Lowest level of a polyomino of 17 squares with free, attractive and hard walls

· · A B C ·
· · D E F ·
· G H I J K
L M N O P ·
· · · Q · ·

In the union of these 17 unit squares, a particle has the energy ∫|∇ψ|² + ∮αψ², so that ∂ψ/∂n + αψ = 0 on the boundary. Here α = ∞ (hard, ψ = 0) along the left of L; α = −1 along the top of G; and α = 0 (free, or Neumann) on every other wall. Bound the lowest eigenvalue λ, in the continuum, and decide its sign. Also bound s = ∫ψ² over the wall with α = −1, for the normalized ground state.

Bounds are rounded outwards (lower ones down, upper ones up). Gaps and the bounds on s come from the printed numbers.

Along a straight run of squares, the energy per unit probability is at least the lowest level of an interval with the same length and end coefficients.

direction | runs | length | α at the ends | level ≥
along x | ABC, DEF | 3 | 0, 0 | 0
along x | GHIJK | 5 | 0, 0 | 0
along x | LMNOP | 5 | 0, ∞ | 0.098
along x | Q | 1 | 0, 0 | 0
along y | ADHN, CFJP | 4 | 0, 0 | 0
along y | BEIOQ | 5 | 0, 0 | 0
along y | GM | 2 | −1, 0 | −1.067
along y | K, L | 1 | 0, 0 | 0

No square's two runs are cheaper than G's, so slicing gives λ ≥ −1.067.

From above, try a piecewise bilinear ψ with these corner values:

 ·  ·  5  5  5  5  ·
 ·  ·  6  6  5  5  ·
 · 20 10  6  5  4  4
 0  6  8  6  5  4  4
 0  4  6  5  5  5  ·
 ·  ·  ·  5  5  ·  ·

Summed over A to Q, ∫|∇ψ|² = (6 + 4 + 0 + 64 + 6 + 4 + 624 + 64 + 6 + 6 + 0 + 160 + 48 + 28 + 4 + 4 + 0)/6 = 514/3 and ∫ψ² = (1092 + 994 + 900 + 1792 + 1092 + 814 + 4632 + 2056 + 1092 + 732 + 576 + 304 + 1320 + 1420 + 994 + 814 + 900)/36 = 5381/9. The integral of ψ² is 700/3 where α = −1. So λ ≤ −558/5381 ≤ −0.1036.

Hersch's method gives each shared edge its own number p, and adds p∫ψ² over that edge to the energy on one side and −p∫ψ² on the other, which changes nothing in total. Each square then separates into intervals with these Robin coefficients at their ends (α at walls), and λ is at least the lowest square's level. The table gives each interval's two coefficients and its ground state, with rounded constants and coordinates measured within the square, and adds up the exact levels, each rounded down.

square | x ends: ground state | y ends: ground state | level ≥
A | (0, 0.16): cos(0.390x) | (−0.36, 0): cosh(0.638(1−y)) | 0.151 − 0.408 = −0.257
B | (−0.16, 0.19): sinh(0.0199(1−x) + 0.11) | (−0.24, 0): cosh(0.510(1−y)) | −0.001 − 0.261 = −0.262
C | (−0.19, 0): cosh(0.450(1−x)) | (−0.06, 0): cosh(0.247(1−y)) | −0.203 − 0.062 = −0.265
D | (0, 0.47): cos(0.636x) | (−0.7, 0.36): cosh(0.815(1−y) + 0.47) | 0.404 − 0.665 = −0.261
E | (−0.47, 0.28): cosh(0.586(1−x) + 0.52) | (−0.12, 0.24): cos(0.296y + 0.39) | −0.343 + 0.087 = −0.256
F | (−0.28, 0): cosh(0.555(1−x)) | (−0.01, 0.06): cos(0.220y + 0.045) | −0.309 + 0.048 = −0.261
G | (0, 1.05): cos(0.876x) | (0.91, −1): cosh(1.01y + 1.5) | 0.766 − 1.029 = −0.263
H | (−1.05, 0.5): cosh(1.14(1−x) + 0.47) | (0.45, 0.7): cos(1.02y − 0.42) | −1.295 + 1.036 = −0.259
I | (−0.5, 0.35): cosh(0.585(1−x) + 0.69) | (−0.03, 0.12): cos(0.290y + 0.10) | −0.342 + 0.083 = −0.259
J | (−0.35, 0.24): cosh(0.449(1−x) + 0.60) | (−0.07, 0.01): cosh(0.249(1−y) + 0.040) | −0.202 − 0.062 = −0.264
K | (−0.24, 0): cosh(0.510(1−x)) | (0, 0): 1 | −0.261
L | (∞, −1.08): sinh(0.494x) | (0, 0): 1 | −0.244
M | (1.08, 0.18): cos(1.00x − 0.82) | (0, −0.91): cosh(1.12y) | 1.002 − 1.265 = −0.263
N | (−0.18, 0.59): cos(0.516x + 0.34) | (0, −0.45): cosh(0.725y) | 0.266 − 0.527 = −0.261
O | (−0.59, 0.3): cosh(0.718(1−x) + 0.45) | (0.24, 0.03): cos(0.504y − 0.44) | −0.516 + 0.253 = −0.263
P | (−0.3, 0): cosh(0.577(1−x)) | (0, 0.07): cos(0.262y) | −0.333 + 0.068 = −0.265
Q | (0, 0): 1 | (0, −0.24): cosh(0.510y) | −0.261

Hence λ ≥ −0.265, set by C and P. Subdividing tightens this. Each row below uses the optimal p on its grid for the lower bound, and Rayleigh–Ritz with piecewise biquadratic functions for the upper one. The best trial state's kinetic energy is 0.640. Graded parts grow as 1:3:5:… from both ends.

parts per side | numbers p | functions | lower | upper | gap/kinetic energy | time
1 | 23 | 88 | −0.261 | −0.173 | 14% | 7 ms
2 equal | 114 | 312 | −0.219 | −0.183 | 5.6% | 10 ms
4 graded | 500 | 1168 | −0.199 | −0.188 | 1.7% | 50 ms
8 graded | 2088 | 4512 | −0.1921 | −0.1894 | 0.42% | 0.3 s
16 graded | 8528 | 17728 | −0.19029 | −0.18960 | 0.11% | 0.9 s

The attraction pulls λ below zero, which the bilinear trial state is the first to prove.

If α = −1 is changed to β, the old ground state shows that the new level is at most −0.18960 + (β + 1)s.

β | lower | upper | hence
−1.5 | −1.0128 | −1.0092 | s ≤ 1.65
−1.1 | −0.2901 | −0.2883 | s ≤ 1.01
−0.9 | −0.12138 | −0.12061 | s ≥ 0.682
−0.5 | −0.007312 | −0.007215 | s ≥ 0.364

The best biquadratic trial state has s = 0.829.